Delsarte–Yudin bounds for 5 particles on a circle with the Hertzian repulsion max(0, 1 − r/1.4)^(5/2)

N = 5 classical particles lie on the unit circle in ℝ², and r is the chord between two. The energy E sums max(0, 1 − r/1.4)^(5/2) over all 10 pairs, and E₀ is its minimum. Particles may coincide.

Bounds, including those on the energy's second difference in N, are rounded outwards (lower ones down, upper ones up) after allowing for numerical error, which can move even a round value. Gaps and the slack on the trial come from the printed bounds.

Write max(0, 1 − r/1.4)^(5/2) as f(t), with t = x·y = 1 − r²/2. For a pair at the angle θ put P_k(t) = cos kθ. By the addition theorem, each structure factor S_k = 1 + (2/5) Σ_pairs P_k(t) is a sum of squares. For h = Σ c_k P_k,
E = 12.5 c₀ − 2.5 h(1) + Σ_pairs (f − h) + 2.5 Σ_(k≥1) c_k S_k,
so E₀ ≥ 12.5 c₀ − 2.5 h(1) if h ≤ f and c₁, c₂, … ≥ 0. Numerically f = 0.130 + 0.239 P₁ + 0.185 P₂ + 0.123 P₃ + 0.0737 P₄ + 0.0448 P₅ + 0.0307 P₆ + 0.0233 P₇ + 0.0180 P₈ + … No coefficient with 1 ≤ k ≤ 20 is below −10⁻⁵.

Linear programs find h, and interval arithmetic proves h ≤ f. The dual optimum (uncertified) gives a particle w partners at each contact point t, and its first negative S_k shows the least degree worth trying next. Up to degree 1 nothing beats h = 0 noticeably.
degree | t (w) with w ≥ 0.01 | f(t) | lower bound | next S_k ≤ −0.002 (k ≤ 30) | seconds
2 | −1 (1.4), 0.167 (2.6) | 0, 0.002 | 0.0108 | S₃ = −1.7 | 0.1
3 | −0.809 (2), 0.309 (2) | 0, 0.01 | 0.051445778 | – | 0.09

The best of 300 descents has, numerically, the same distances around every particle. Its pairs lie at t = −0.809 (×5), 0.309 (×5), where f = 0, 0.01029 (at the unrounded t). Its S_k start 0, 0, 0, 0, 5.0, 0, 0, 0. Its verified energy gives 0.051445778 ≤ E₀ ≤ 0.051445779. Relative to the upper bound, the gap is 79% at degree 2 and under 0.0001% at 3.

A short certificate is exactly
h = 0.0381177 + 0.070548 P₁ + 0.045527 P₂ + 0.015818 P₃,
with h ≤ f proved on 20 subintervals. It has h(1) = 0.1700107 against f(1) = 1, so E₀ ≥ 0.05144450. Its slack on the trial is 1.28×10⁻⁶. From unrounded values, the S_k supply under 0.1% of that. The table shares out the rest, assigning the trial's pairs to the nearest local minimum of f − h.
t | P₁, P₂, P₃ | f | h | pairs | share of slack
−0.809 | −0.809, 0.309, 0.309 | 0 | −0.0000002 | 5 | 71.7%
0.309 | 0.309, −0.809, −0.809 | 0.0102875 | 0.0102874 | 5 | 28.3%

The same h gives E₀ ≥ 0.01905885N² − 0.08500535N for every N.
N | lower | upper
3 | −0.0835 | 0.0001
4 | −0.0351 | 0.0001
5 | 0.05144450 | 0.051445779
6 | 0.1760 | 0.2619
7 | 0.338 | 0.624
A negative bound says less than E₀ ≥ 0, which holds as f ≥ 0.
With the best bounds for 5, this puts E₀(6) − 2E₀(5) + E₀(4) between 0.03 and 0.16.